Closed-form bounds for a C₂₂H₁₆ hydrocarbon with four hexagons in the Hubbard model

The molecule is C₂₂H₁₆, with the SMILES C=Cc1c2ccccc2cc2c(C=C)c3ccccc3cc12. Its 22 carbons, numbered in that order, have one π orbital each, and the 25 bonds are 1–2–…–14, 15–16–…–22, 3–22, 4–9, 11–22, 12–15 and 15–20. The Hamiltonian is H = −t Σ hᵢⱼ + U Σ nᵢ↑nᵢ↓, where hᵢⱼ = Σσ (c†ᵢσ cⱼσ + h.c.) hops along a bond. Here t = 1 and U = 8, so energies are in units of t.

We bracket E₀, the lowest energy of this finite lattice model with 22 π electrons, from the bond graph and its spectrum. Working figures are rounded, while bounds come from interval arithmetic.

Bounds are rounded outwards (lower ones down, upper ones up), and working figures to the nearest. Gaps and percentages come from the printed bounds.

The graph is bipartite, with the 11 atoms 1, 3, 5, 7, 9, 11, 13, 15, 17, 19 and 21 on one sublattice and 11 on the other, so by Lieb's theorem the ground state has spin 0. Its adjacency matrix A has no zero eigenvalues, and the eigenvalues are ±x, where y = x² solves y¹¹ − 25y¹⁰ + 264y⁹ − … − 25 = 0. So x = 2.54239, 2.23504, 1.81945, 1.74545, 1.38621, 1.33091, 1 (three times), 0.66312 and 0.22648. Dropping the repulsion gives E₀ ≥ −2Σx ≥ −29.899.

Langer and Mattis's bound splits H − 44 by spin, into two copies of Tσ + 2Σsᵢ(nᵢσ − ½), where Tσ is one spin's hopping and sᵢ = 2nᵢ,−σ − 1 = ±1 is conserved. With s the diagonal matrix of those signs, each is at least −½tr√(A² + 4 − 2(As + sA)). Changing sign on one sublattice reverses only the last term, so by concavity it can be dropped:
E₀ ≥ 44 − tr√(A² + 4) ≈ 44 − 2(3.2348 + 2.9992 + 2.7038 + 2.6545 + 2.4334 + 2.4024 + 3×2.2361 + 2.1071 + 2.0128) = −10.5126, and the certified bound is E₀ ≥ −10.513.

Counting closed walks avoids the eigenvalues. From tr A² = 50, Jensen's inequality gives E₀ ≥ 44 − 22√(25/11 + 4) ≥ −11.100. The graph has 25 bonds, 36 two-bond paths, 54 three-bond paths, eight three-armed stars and four 6-cycles, so tr A⁴ = 2×25 + 4×36 = 194 and tr A⁶ = 2×25 + 12×36 + 6×54 + 12×8 + 12×4 = 950. The Gauss rule with these moments of y = x² has nodes at the roots of 221y² − 1400y + 1233, 1.057 and 5.278, with weights 15.664 and 6.336. It can only overestimate √(y + 4), whose fourth derivative is negative, so E₀ ≥ −10.525, which recovers 98% of the 0.587 that Jensen lost.

For upper bounds, let the two spins fill the negative levels of −A with opposite staggered potentials ±Δ. At Δ = 3.7, with ω = √(x² + Δ²), each eigenvalue ±x contributes −x²/ω to the hopping energy and Δ/ω to the total staggered moment.

x | eigenvalues | ω | x²/ω | Δ/ω
2.54239 | 2 | 4.48929 | 1.43981 | 0.82418
2.23504 | 2 | 4.32266 | 1.15563 | 0.85595
1.81945 | 2 | 4.12315 | 0.80288 | 0.89737
1.74545 | 2 | 4.09104 | 0.74470 | 0.90442
1.38621 | 2 | 3.95115 | 0.48633 | 0.93644
1.33091 | 2 | 3.93209 | 0.45048 | 0.94098
1.00000 | 6 | 3.83275 | 0.26091 | 0.96536
0.66312 | 2 | 3.75895 | 0.11698 | 0.98432
0.22648 | 2 | 3.70693 | 0.01384 | 0.99813

The hopping energy is −11.98676, and the moment per atom is m = 0.930715. Each atom's double occupancy is (1 − mᵢ²)/4, and uneven moments only lower the total, so this spin-density wave's repulsion is at most 44(1 − m²) ≈ 5.88586, and E₀ ≤ −6.100. A self-consistent unrestricted determinant reaches −6.114, with |n↑ − n↓| = 0.97 (1, 14), 0.94 (2, 5, 6, 7, 8, 10, 13, 16, 17, 18, 19, 21) and 0.91 (3, 4, 9, 11, 12, 15, 20, 22) on the atoms in brackets.

A product of singlets puts the six-electron ground state on the hexagons {3, 4, 9, 10, 11, 22} and {15, 16, 17, 18, 19, 20} (at most −2.0481 each) and the two-electron one on 1–2, 5–6, 7–8 and 13–14 (4 − √20 = −0.4721 each), and leaves one electron on each of atoms 12 and 21. The other nine bonds average to zero, so E₀ ≤ −5.984.

With the unrestricted determinant, −10.513 ≤ E₀ ≤ −6.114, a gap of 72% of that state's binding energy from separate atoms. Redoing the closed-form constructions at other U, with Δ retuned (to 0, the free determinant, for U ≤ 1), gives:

U | E₀ ≥ | ≤ spin-density wave | ≤ product of singlets | gap to the best of these
0.5 | −27.337 | −27.148 | −21.612 | 0.70%
1 | −25.110 | −24.398 | −19.448 | 2.9%
2 | −21.426 | −18.924 | −15.763 | 13%
4 | −16.221 | −11.457 | −10.651 | 42%
16 | −5.920 | −3.105 | −3.105 | 91%